Delsarte–Yudin bounds for 45 axes on ℝP³ with the frame potential (1 − r²)⁷

N = 45 undirected axes in ℝ⁴ act as classical particles. Two at an angle θ have the distance r = sin θ. (As unit quaternions they are orientations of a rigid body, and θ is half the rotation angle.) The energy E sums (1 − r²)⁷ over all 990 pairs, and E₀ is its minimum.

Bounds are rounded outwards (lower ones down, upper ones up). Gaps come from the printed bounds, and shares of the gap are rounded so that they add up.

With t = cos²θ, a pair has f(t) = t⁷. The zonal polynomials of ℝP³ are P₁ = (4t − 1)/3, P₂ = (16t² − 12t + 1)/5, P₃ = (64t³ − 80t² + 24t − 1)/7, P₄ = (256t⁴ − 448t³ + 240t² − 40t + 1)/9, P₅ = (1024t⁵ − 2304t⁴ + 1792t³ − 560t² + 60t − 1)/11, … By the addition theorem, each structure factor S_k = 1 + (2/45) Σ_pairs P_k(t) is a sum of squares. For h = Σ c_k P_k,
E = 1012.5 c₀ − 22.5 h(1) + Σ_pairs (f − h) + 22.5 Σ_(k≥1) c_k S_k,
so E₀ ≥ 1012.5 c₀ − 22.5 h(1) if h ≤ f and c₁, c₂, … ≥ 0.

Where should h touch f? The uniform moments are ⟨t^j⟩ = 1/4, 1/8, 5/64, 7/128, 21/512, … If S₁ to S_m vanished, a particle's 44 partners would have Σ t^j = 45⟨t^j⟩ − 1 = 41/4, 37/8, 161/64, 187/128, 433/512, … up to j = m. Rule m, the Gauss or Radau quadrature for these sums, puts w partners at each root t of a polynomial. As f's derivatives are nonnegative, its Hermite interpolant there is an h ≤ f. Each has c_k ≥ 0, and proves E₀ ≥ 22.5 Σ w f. The last column is the rule's own 1 + Σ w P_(m+1)(t), which no real configuration can make negative. All entries are calculated from the unrounded t and w.
m | polynomial | t (w) | f(t) | lower bound | S_(m+1)
1 | 176t − 41 | 0.233 (44) | 3.723×10⁻⁵ | 0.03 | −7.2
2 | t(82t − 37) | 0 (21.28), 0.451 (22.72) | 0, 0.003808 | 1.94 | −3.9
3 | 112t² − 72t + 5 | 0.079 (30.04), 0.564 (13.96) | 1.955×10⁻⁸, 0.01808 | 5.67 | −1.4
4 | t(400t² − 304t + 39) | 0 (11.54), 0.163 (21.05), 0.597 (11.42) | 0, 3.115×10⁻⁶, 0.02689 | 6.908 | 1.8
At m = 5, 640t³ − 240t² − 96t + 11 has a root outside (0, 1). Rule 4 has S₆ = 3.7, S₇ = −2.2, S₈ = 1.8, S₉ = 0.92, S₁₀ = 1.5.

For an explicit h of degree 4, round the nodes to 0, 0.2, 0.2, 0.6, 0.6 (doubled where h is tangent). Calculated unrounded and shown to 6 decimals, f's divided differences are
order 0: 0, 0.000013, 0.000013, 0.027994, 0.027994
order 1: 0.000064, 0.000448, 0.069952, 0.326592
order 2: 0.00192, 0.17376, 0.6416
order 3: 0.2864, 1.1696
order 4: 1.472
h = 0.000064t + 0.00192t(t − 0.2) + 0.2864t(t − 0.2)² + 1.472t(t − 0.2)²(t − 0.6)
= −0.024192t + 0.29952t² − 1.1856t³ + 1.472t⁴
= 0.019267 + 0.133161 P₁ + 0.205475 P₂ + 0.152075 P₃ + 0.05175 P₄.
Here f − h = t(t − 0.2)²(t − 0.6)² f⁽⁵⁾(ξ)/120 ≥ 0, h(1) = 0.561728 and E₀ ≥ 6.86.

Rule 4 violates S₇ ≥ 0. Linear programs go further, with h ≤ f proved in interval arithmetic.
degree | k > 4 held at S_k ≈ 0 | nearest shells t (w) with w ≥ 0.01, uncertified | lower bound | next S_k ≤ −0.002 (k ≤ 18) | seconds
7 | 7 | 0.024 (16.79), 0.2 (16.24), 0.601 (10.96) | 7.031 | S₈ = −0.75 | 0.04
8 | 7, 8 | 0.072 (13.98), 0.232 (11.94), 0.604 (10.73) | 7.074 | S₁₁ = −0.23 | 0.05
11 | 7, 8, 11 | 0.077 (13.34), 0.234 (11.64), 0.604 (10.72) | 7.075 | – | 0.05

The best of 1000 numerical descents has, numerically, 25 kinds of site, with t from 0 to 0.692. Its verified energy gives 7.075 ≤ E₀ ≤ 7.356. Relative to the upper bound, the gap is 100% at degree 1, 74% at 2, 23% at 3, 6.1% at 4, 4.4% at 7, 3.8% at 8 and 3.8% at 11.

Of the remaining gap of 0.281, Σ (f − h) supplies 49.1% (all shares are uncertified, and from unrounded values). Here the trial's pairs are assigned to the relaxed optimum's nearest shell in t:
r | partners, relaxed | partners, trial | share of gap
0.629 | 10.7 | 11.33 | 44.6%
0.875 | 11.6 | 9.6 | 4.2%
0.961 | 13.3 | 12.8 | 0.3%
0.999 | 8.30 | 10.27 | under 0.1%
The S_k supply 50.9%. Forbidding P_k at degree 11 adds the last column to the relative gap. A 0 means zero within the solvers' tolerance.
k | c_k | relaxed S_k | trial S_k | share of gap | loss
1 | 0.132 | 0 | 0.0013 | 1.3% | 96%
2 | 0.203 | 0 | 0.0037 | 6.0% | 93%
3 | 0.149 | 0 | 0.0039 | 4.7% | 67%
4 | 0.0499 | 0 | 0.022 | 8.9% | 16%
5 | 0 | 2.2 | 2.4 | 0% | 0
6 | 0 | 2.3 | 1.6 | 0% | 0
7 | 0.00625 | 0 | 0.29 | 14.5% | 2.3%
8 | 0.00328 | 0 | 0.52 | 13.8% | 0.60%
9 | 0 | 1.4 | 1.2 | 0% | 0
10 | 0 | 2.3 | 1.3 | 0% | 0
11 | 0.000193 | 0 | 1.1 | 1.7% | 0.013%

No slack term can exceed the gap, so a ground state has every r ≥ 0.21 (by interval bounds on the last f − h; the trial's least is 0.555) and S₁ ≤ 0.281/(22.5c₁) ≤ 0.095.